Raising a lower bound with cutting planes, one fixed square at a time: one C–S π bond and one lone pair of thioformaldehyde with its C–H3 and C–H4 bonds stretched to 2.25 Å

Thioformaldehyde (CH₂S, SMILES C=S), with its C–H3 and C–H4 bonds stretched from 1.08 to 2.25 Å. Bond lengths in Å: C–S 1.60. We keep 4 electrons in 3 localized RHF/cc-pVDZ orbitals, and freeze the other 20. Filled in the mean field: 1 = s(S), 2 = π(C–S). Empty: 3 = π*(C–S).

Let a_p and b_p remove an up and a down electron from orbital p, and E_pq = a_p†a_q + b_p†b_q. Then H = Σ h_pq E_pq + ½ Σ (pq|rs) (E_pq E_rs − δ_qr E_ps) is defined by these rounded integrals, with h_pq = h_qp and (pq|rs) = (qp|rs) = (rs|pq). Any others are set to zero. That can drop small repulsion integrals, apart from their mean field, which we add to h. With that and the rounding, this H is only a model of the active space. Energies are in millihartree.
h11 = −2108, h22 = −1630, h33 = −975, h23 = 201
(11|11) = 566, (11|22) = 425, (11|33) = 270, (22|22) = 428, (22|33) = 321, (33|33) = 439
(12|12) = 71, (13|13) = 21, (23|23) = 63
(11|23) = −93, (22|23) = −52, (33|23) = 60
(12|13) = −38

E₀ is the lowest energy of this finite-basis H for 4 electrons with total spin 0. ⟨H⟩ is linear in the moments γ_pq = ⟨E_pq⟩ and Γ(pq|rs) = ⟨E_pq E_rs⟩ − δ_qr γ_ps, the spin-free one- and two-electron reduced density matrices (RDMs). As H is real, we can take the state to be real, with γ_pq = γ_qp and Γ(pq|rs) = Γ(rs|pq) = Γ(qp|sr). Minimizing ⟨H⟩ over all values of the moments that meet a chosen set of necessary conditions is a semidefinite program, and gives a lower bound (the variational 2-RDM method, or bootstrap).

Our operators are the excitations E_pq, the triplet excitations M_pq = √6 b_p†a_q, the singlet pairs S_pq = b_q a_p + b_p a_q, the triplet pairs T_pq = √6 a_q a_p, the hole pairs S† and T†, and c_p = √2 a_p and c†. The square roots only clear fractions. Averaging a state over all directions of its spin leaves γ and Γ unchanged, so we always do so, for trial states too. Then γ and Γ determine the averages of our operators' products. Normal ordering gives
⟨M_pq†M_rs⟩ = 3δ_pr γ_qs − Γ(qp|rs) − 2Γ(qs|rp)
⟨S_pq†S_rs⟩ = Γ(pr|qs) + Γ(ps|qr)
For holes, add 2δ_pq w_rs + 2δ_rs w_pq − δ_ps w_rq − δ_rq w_ps to each Γ(pq|rs), where w = δ − γ.

The N-representability conditions that we impose are:
- Sum rules, two for the number of electrons and one for the total spin: R = Σ γ_pp − 4, R_pq = Σ_r Γ(pq|rr) − 3γ_pq and V_pq = Σ_r Γ(pr|rq) are zero.
- Box bounds: 0 ≤ γ_pp ≤ 2, 0 ≤ Γ(pp|qq) ≤ 4, and any other γ is within ±1 and Γ within ±2.
- ⟨A†A⟩ ≥ 0 for each single operator A above.
- The square O†O has ⟨O†O⟩ ≥ 0 for every real combination O of the operators in a chosen basis, so that their moment matrix ⟨A†B⟩ is positive semidefinite. It has a block for each type of operator, and the constant 1 counts as type E. Complete blocks give the P (S, T), Q (S†, T†) and G (E, M) conditions. With only two holes, Q alone would already be exact.

This H is small enough to diagonalize, so we do that first. To make a trial state, we take the main kets of the exact lowest state, and optimize and round their amplitudes. This trial state, which we don't normalize, gives an upper bound. In its kets, pq creates the singlet pair a_p†b_q† + a_q†b_p†, and pp creates a_p†b_p†.
ψ = 200|11 22⟩ − 17|11 33⟩ + 5|11 23⟩ − 2|22 33⟩
Its energy is U ≈ −4929.461, and its correlation energy, counted from its first ket, is 5.5. The orbitals hold 2.00, 1.98 and 0.02 electrons. By the gap we mean U minus the lower bound, and by a gain or loss a rise or fall of the lower bound. We also solve with complete blocks beforehand, and use that bound and E₀ to judge our progress and decide when to stop.

We start with the operators that act on a single orbital:
Complete blocks: c, c†
Block E: 1, E11, E22, E33
Block M: M11, M22, M33
Block S: S11, S22, S33
Block S†: S11†, S22†, S33†
The bound is then −5845.

Instead of enlarging the basis, we now add cutting planes: single conditions ⟨O†O⟩ ≥ 0, in which O has up to 5 terms with fixed coefficients. The most violated cut on a few operators is the lowest eigenvector of their moment matrix at the minimizer. We also try 1 − θ times that matrix plus θ times the trial state's, which favours an O that nearly annihilates ψ. The eigenvectors are scaled and rounded to integers.

If the square averages to −v at the minimizer and to s in ψ, then moving the minimizer a fraction v/(v + s) of the way to ψ satisfies the cut. So its gain has the ceiling gap × v/(v + s). At each step we search all the operators, in the basis or not, for small sets that give a violated cut, and shortlist up to ten by cheap estimates that use ψ. We make their cuts for θ = 0, 0.5, 0.8 and 0.95, and discard any that the minimizer satisfies. We try the rest by solving again, and keep the best. Those that we show or work through are picked afterwards: the winner, and a random sample that favours cuts from the same set. Choices are made before rounding, and ties or very near ties are broken arbitrarily. Gains, losses and computed bounds follow from the rounded gaps, so a very small gain or loss shows as zero. Moments, matrix entries, weights and other diagnostics are each rounded from unrounded values, so they can disagree in the last digits, or show as zero when small. Numbers are computed in floating point unless they are called proved. Proved bounds are rounded outwards, and the windows between them come from the printed numbers, as do percentages. By the minimizer we mean the optimal moments, taken near their analytic centre if they aren't unique.

The dual solution is a certificate: it writes ⟨H⟩ as the bound plus nonnegative terms, such as weighted squares. A term's slack is its value in ψ, so the slacks add up to the gap and show where the bound, or ψ, falls short. In a tight certificate, an operator's square can therefore have a large weight only if the operator nearly annihilates ψ. A certificate's split into squares isn't unique, so squares that we quote in different places can come from different splits.

Step 1. The gap is 916. We try 11 cuts, and show 6.
Terms with most slack, taking at most one from each block: 224(2 + Γ(23|33)) has 447; 106(2 − Γ(12|31)) has 217; 76(2 − Γ(12|13)) has 152.
The minimizer has Γ(23|33) = −2 (0.00 in ψ; coefficient 120 in ⟨H⟩, counting every term with this moment) and Γ(12|13) = 2 (0.00 in ψ; coefficient −76 in ⟨H⟩). For A = S23, B = S33 and C = S11,
⟨A†A⟩ = Γ(22|33) + Γ(23|32) = 0.00
⟨A†B⟩ = 2Γ(23|33) = −4, ⟨B†B⟩ = 2Γ(33|33) = 0.02
⟨A†C⟩ = 2Γ(12|13) = 4, ⟨B†C⟩ = 2Γ(13|13) = −0.04, ⟨C†C⟩ = 2Γ(11|11) = 4.00
In ψ, these entries are 0.00; −0.01, 0.03; 0.00, −0.04, 4.00.
θ | O | ⟨O†O⟩ | in ψ | ceiling | gain
0 | 2A + 2B − C | −44 | 4.2 | 836 | 460
0.8 | 4A + 4B − C | −155 | 4.5 | 890 | 573
0.95 | A + B | −8.0 | 0.01 | 915 | 447
0.8 | E23 + E33 | −4.0 | 0.04 | 907 | 428
0.5 | M12 + M13 | −12 | <0.1 | 916 | 316
0.5 | M12 + M13 + M21 | −24 | <0.1 | 916 | 304
We keep the square of 4 S23 + 4 S33 − S11. Since S33 takes an electron from the nearly empty π*(C–S), it nearly annihilates ψ, and its square averages to only 0.029 there.

Step 2. The gap is 343. We try 14 cuts, and show 5.
Terms with most slack: 80(2 + Γ(22|23)) has 164; 52(2 − Γ(11|23)) has 99.
The minimizer has Γ(22|23) = −2 (0.05 in ψ; coefficient −104 in ⟨H⟩) and Γ(12|31) = 2 (−0.05 in ψ; coefficient −76 in ⟨H⟩). For A = M11, B = M22 and C = M23,
⟨A†A⟩ = 3γ11 − 3Γ(11|11) = 0
⟨A†B⟩ = −Γ(11|22) − 2Γ(12|21) = 0, ⟨B†B⟩ = 3γ22 − 3Γ(22|22) = 0
⟨A†C⟩ = −Γ(11|23) − 2Γ(12|31) = −6, ⟨B†C⟩ = 3γ23 − 3Γ(22|23) = 6, ⟨C†C⟩ = 3γ33 − 2Γ(22|33) − Γ(23|32) = 0.08
In ψ, these entries are 0; 0, 0.00; 0, −0.01, 0.04.
θ | O | ⟨O†O⟩ | in ψ | ceiling | gain
0 | A − B + C | −24 | 0.1 | 342 | 314
0.8 | E11 − E22 − E23 | −7.9 | 0.06 | 340 | 308
0.8 | 2 E11 − 2 E22 − 2 E23 − E32 | −47 | 1.4 | 333 | 299
0.5 | M12 + M13 | −12 | <0.1 | 343 | 283
0 | M22 − M23 | −12 | 0.1 | 340 | 262
We keep the square of M11 − M22 + M23. Since M23 puts an electron into the nearly full π(C–S), it nearly annihilates ψ, and its square averages to only 0.043 there.

Step 3. The gap is 29.38. We try 7 cuts, and show 4.
Slack in each block or other part of the certificate, leaving out any that rounds to zero: box bounds 0.5, single operators 0.2, cuts 22.5, S† 5.7, c† 0.5.
The minimizer has Γ(12|13) = 2 (0.00 in ψ; coefficient −76 in ⟨H⟩). For A = S11† and B = S23†,
⟨A†A⟩ = 4 − 4γ11 + 2Γ(11|11) = 0.02
⟨A†B⟩ = 2Γ(12|13) = 4, ⟨B†B⟩ = 2 − γ22 − γ33 + Γ(22|33) + Γ(23|32) = 0
In ψ, these entries are 0.00; 0.00, 0.00.
θ | O | ⟨O†O⟩ | in ψ | ceiling | gain
0 | A − B | −8.0 | <0.01 | 29.4 | 0.50
0.95 | M13 + M21 | −12 | <0.1 | 29.4 | 0.50
0.8 | M22 − M23 | −1.1 | 0.07 | 27.6 | 0.36
0.95 | 2 S23† + S22† | −1.5 | 0.07 | 28.1 | 0.38
We keep the square of S11† − S23†.

Step 4. The gap is 28.88. We try 23 cuts, and show 6.
Terms with most slack: the square of S23 + S33 − 0.25 S11 with weight 76 has 22; the square of S11† + 0.34 S22† + 0.11 S33† with weight 261 has 6.
The minimizer has Γ(23|33) = −0.12 (0.00 in ψ; coefficient 120 in ⟨H⟩). For A = M23 and B = M33,
⟨A†A⟩ = 3γ33 − 2Γ(22|33) − Γ(23|32) = 0.11
⟨A†B⟩ = −3Γ(23|33) = 0.356, ⟨B†B⟩ = 3γ33 − 3Γ(33|33) = 0
In ψ, these entries are 0.043; 0.013, 0.004.
θ | O | ⟨O†O⟩ | in ψ | ceiling | gain
0 | A − B | −0.60 | 0.021 | 27.9 | 24.43
0.8 | 3B − 2A | −3.8 | 0.05 | 28.5 | 26.25
0.95 | 2B − A | −1.3 | 0.01 | 28.7 | 23.73
0 | 3 E23 + 2 E33 + E32 + 1 | −2.9 | 2.8 | 14.7 | 0.48
0.8 | 8 M23 − 7 M33 + 4 M22 − M32 | −61 | 2.1 | 27.9 | 9.36
0.5 | 6 M23 − 6 M33 − M32 | −31 | 2.4 | 26.8 | 11.61
We keep the square of 3 M33 − 2 M23.

Step 5. The gap is 2.630. We try 15 cuts, and show 3.
The minimizer has Γ(12|31) = 0.25 (−0.05 in ψ; coefficient −76 in ⟨H⟩) and γ23 = −0.24 (0.05 in ψ; coefficient 402 in ⟨H⟩). For A = S12† and B = S13†,
⟨A†A⟩ = 2 − γ11 − γ22 + Γ(11|22) + Γ(12|21) = 0
⟨A†B⟩ = −γ23 + Γ(11|23) + Γ(12|31) = 0.0245, ⟨B†B⟩ = 2 − γ11 − γ33 + Γ(11|33) + Γ(13|31) = 0
In ψ, these entries are 0; 0, 0.
θ | O | ⟨O†O⟩ | in ψ | ceiling | gain
0 | A − B | −0.049 | 0 | 2.63 | 1.554
0.95 | E12 − E13 | −0.024 | 0.0004 | 2.59 | 1.527
0.8 | 9 M23 − 9 M33 − M32 | −17 | 1.3 | 2.44 | 0.618
We keep the square of S12† − S13†.

Step 6. The gap is 1.076. We try 16 cuts, and show 5.
Slack by part: single operators 0.13, M 0.05, cuts 0.35, S† 0.11, c† 0.44.
Terms with most slack: the square of c2† − 0.1 c3† with weight 10 has 0.44; the square of M33 − 0.67 M23 with weight 56 has 0.33.
The minimizer has γ23 = −0.19 (0.05 in ψ; coefficient 402 in ⟨H⟩). For A = M22 and B = M23,
⟨A†A⟩ = 3γ22 − 3Γ(22|22) = 0
⟨A†B⟩ = 3γ23 − 3Γ(22|23) = −0.019, ⟨B†B⟩ = 3γ33 − 2Γ(22|33) − Γ(23|32) = 0.057
In ψ, these entries are 0.00372; −0.01264, 0.043.
θ | O | ⟨O†O⟩ | in ψ | ceiling | gain
0 | 3A + B | −0.057 | 0.0006 | 1.06 | 0.541
0.95 | 7A + 2B | −0.30 | <0.001 | 1.08 | 0.470
0.95 | 7 M33 − 2 M23 | −0.30 | <0.001 | 1.08 | 0.470
0.8 | 3 S23 + S33 | −0.036 | 0.0026 | 1.00 | 0.508
0 | 3 S23† − S22† | −0.038 | 0.0004 | 1.06 | 0.541
We keep the square of 3 M22 + M23.

Step 7. The gap is 0.535. We try 22 cuts, and show 7.
Terms with most slack: the square of c2† − 0.1 c3† with weight 10 has 0.44.
The minimizer has γ23 = −0.19 (0.05 in ψ; coefficient 402 in ⟨H⟩). For A = M22, B = M23, C = M33 and D = M32,
⟨A†A⟩ = 3γ22 − 3Γ(22|22) = 0.01
⟨A†B⟩ = 3γ23 − 3Γ(22|23) = −0.024, ⟨B†B⟩ = 3γ33 − 2Γ(22|33) − Γ(23|32) = 0.047
⟨A†C⟩ = −Γ(22|33) − 2Γ(23|32) = −0.0105, ⟨B†C⟩ = −3Γ(23|33) = 0.024, ⟨C†C⟩ = 3γ33 − 3Γ(33|33) = 0.01
⟨A†D⟩ = −3Γ(22|23) = 0.56, ⟨B†D⟩ = −3Γ(23|23) = 0.53, ⟨C†D⟩ = 3γ23 − 3Γ(23|33) = −0.56, ⟨D†D⟩ = 3γ22 − 2Γ(22|33) − Γ(23|32) = 5.93
In ψ, these entries are 0.004; −0.0126, 0.043; −0.0037, 0.0126, 0.004; −0.149, 0.506, 0.149, 5.95.
θ | O | ⟨O†O⟩ | in ψ | ceiling | gain
0 | 3A + 3B − 3C − D | −4.0 | 4.8 | 0.243 | 0.211
0.5 | 6B + 4A − 4C − D | −9.3 | 2.8 | 0.41 | 0.371
0.8 | 10B + 6A − 6C − D | −18 | 1.2 | 0.50 | 0.471
0.95 | 14B + 7A − 7C − D | −23 | 0.2 | 0.53 | 0.497
0.8 | 11 M23 + 9 M22 − M32 | −14 | 0.5 | 0.52 | 0.486
0.95 | 13 M23 − 10 M33 − M32 | −16 | 0.1 | 0.53 | 0.495
0.95 | 13 S33 + 10 S23 + S22 | −11 | 0.2 | 0.53 | 0.491
We keep the square of 14 M23 + 7 M22 − 7 M33 − M32. To see why M23 and M32 go together, note that M23|11 33⟩ = −M32|11 22⟩. These kets have amplitudes −17 and 200 in ψ, so they cancel in M23 − 0.085 M32. Its square averages to 0 in ψ, against 0.043 for M23 alone.

With 7 cuts, the bound is −4929.499 and the gap is 0.038. We stop here, because the gap meets our target of 0.051. We did try 12 more cuts, which would have gained up to 0.010, but we leave them out. These are the cuts' weights in the final certificate, and what each is now worth:
step | gain when added | weight now | loss if removed now
1 | 573 | 0 | 0.000
2 | 314 | 0 | 0.000
3 | 0.50 | 19 | 29.34
4 | 26.25 | 0 | 0.000
5 | 1.554 | 92 | 2.089
6 | 0.541 | 11 | 0.518
7 | 0.497 | 0.024 | 0.497
Putting the cuts' terms into the basis instead (6 more operators), so that the solver can choose the coefficients, leaves a gap of 0.001.

For comparison, we can always take the most violated cut that we find, with θ = 0. To offset the factors √6, we divide the violations in blocks M, T and T† by 3 before comparing them. That gives these cuts and gaps: 2 S11† − 2 S23† − S33† → 708; S12† − S13† → 400; S22† − S23† → 31.2; S11† − S23† → 1.873; 5 S23† − 4 S22† − S33† → 1.509; 7 S22† − 7 S23† + S33† → 1.331; 2 S23† − S22† → 0.372. After as many cuts, the search above had 0.038.

Completing every block, which gives all of P, Q and G, would leave a gap of 0.001. Adding the T1 and T2 conditions as well, ⟨O†O + OO†⟩ ≥ 0 for every cubic O, would leave 0.001.

For a proof in whole numbers, we take the conditions that we chose, and leave out operators or split blocks wherever that loses little. We then search for whole numbers near their sum-of-squares certificate for 1000⟨H⟩, by lattice reduction and simulated annealing, having found nothing good enough for 20⟨H⟩, 40⟨H⟩, 100⟨H⟩ or 400⟨H⟩. Each Gram matrix Z below is given by its lower triangle. It is positive semidefinite, since in Gaussian elimination every pivot is positive, and so Σ Z_AB ⟨A†B⟩ ≥ 0.

S11†: 409137
S22†: 17750 178017
S33†: 5250 15246 1340
Pivots: 409137, 177247, 0.13

Single squares, with |O|² = O†O: 10988|3 M22 + M23|² + 24|14 M23 + 7 M22 − 7 M33 − M32|² + 229720|S13†|² + 363340|S12†|² + 19000|S11† − S23†|² + 92223|S12† − S13†|²
Sum rules: −226223 R − 203015 R11 + 172474 R22 − 1550 R23 + 151032 R33 − 370259 V11 − 14304 V22 + 108446 V23 + 69316 V33
Subtract the averages of all these from 1000⟨H⟩. For example, these coefficients of 1000⟨H⟩ split as follows:
γ23: 402000 = 397350 (single squares) + 4650 (sum rules)
Γ(11|23): −186000 = −184446 (single squares) − 1550 (sum rules) − 4 (remainder)
Γ(12|21): 71000 = 455563 (single squares) − 384563 (sum rules)
Γ(22|23): −104000 = −210888 (single squares) + 106896 (sum rules) − 8 (remainder)
Γ(23|23): 63000 = 2016 (single squares) + 60984 (S†)
The remainder is −4927880 − 768γ11 + 18γ33 − 22Γ(11|22) − 4Γ(11|23) + 40Γ(11|33) − 8Γ(22|23) + 7574Γ(22|33), which by the box bounds is at least −4929528.
So E₀ ≥ −4929528/1000. The computed bound was −4929.499, so this shorter proof gives up 0.029.

With the trial state, we have proved −4929.528 ≤ E₀ ≤ −4929.461, a window of 0.067, or 1.2% of ψ's correlation energy. Our earlier diagonalization gave E₀ ≈ −4929.462, so the lower bound is off by 0.066 and the upper by 0.001.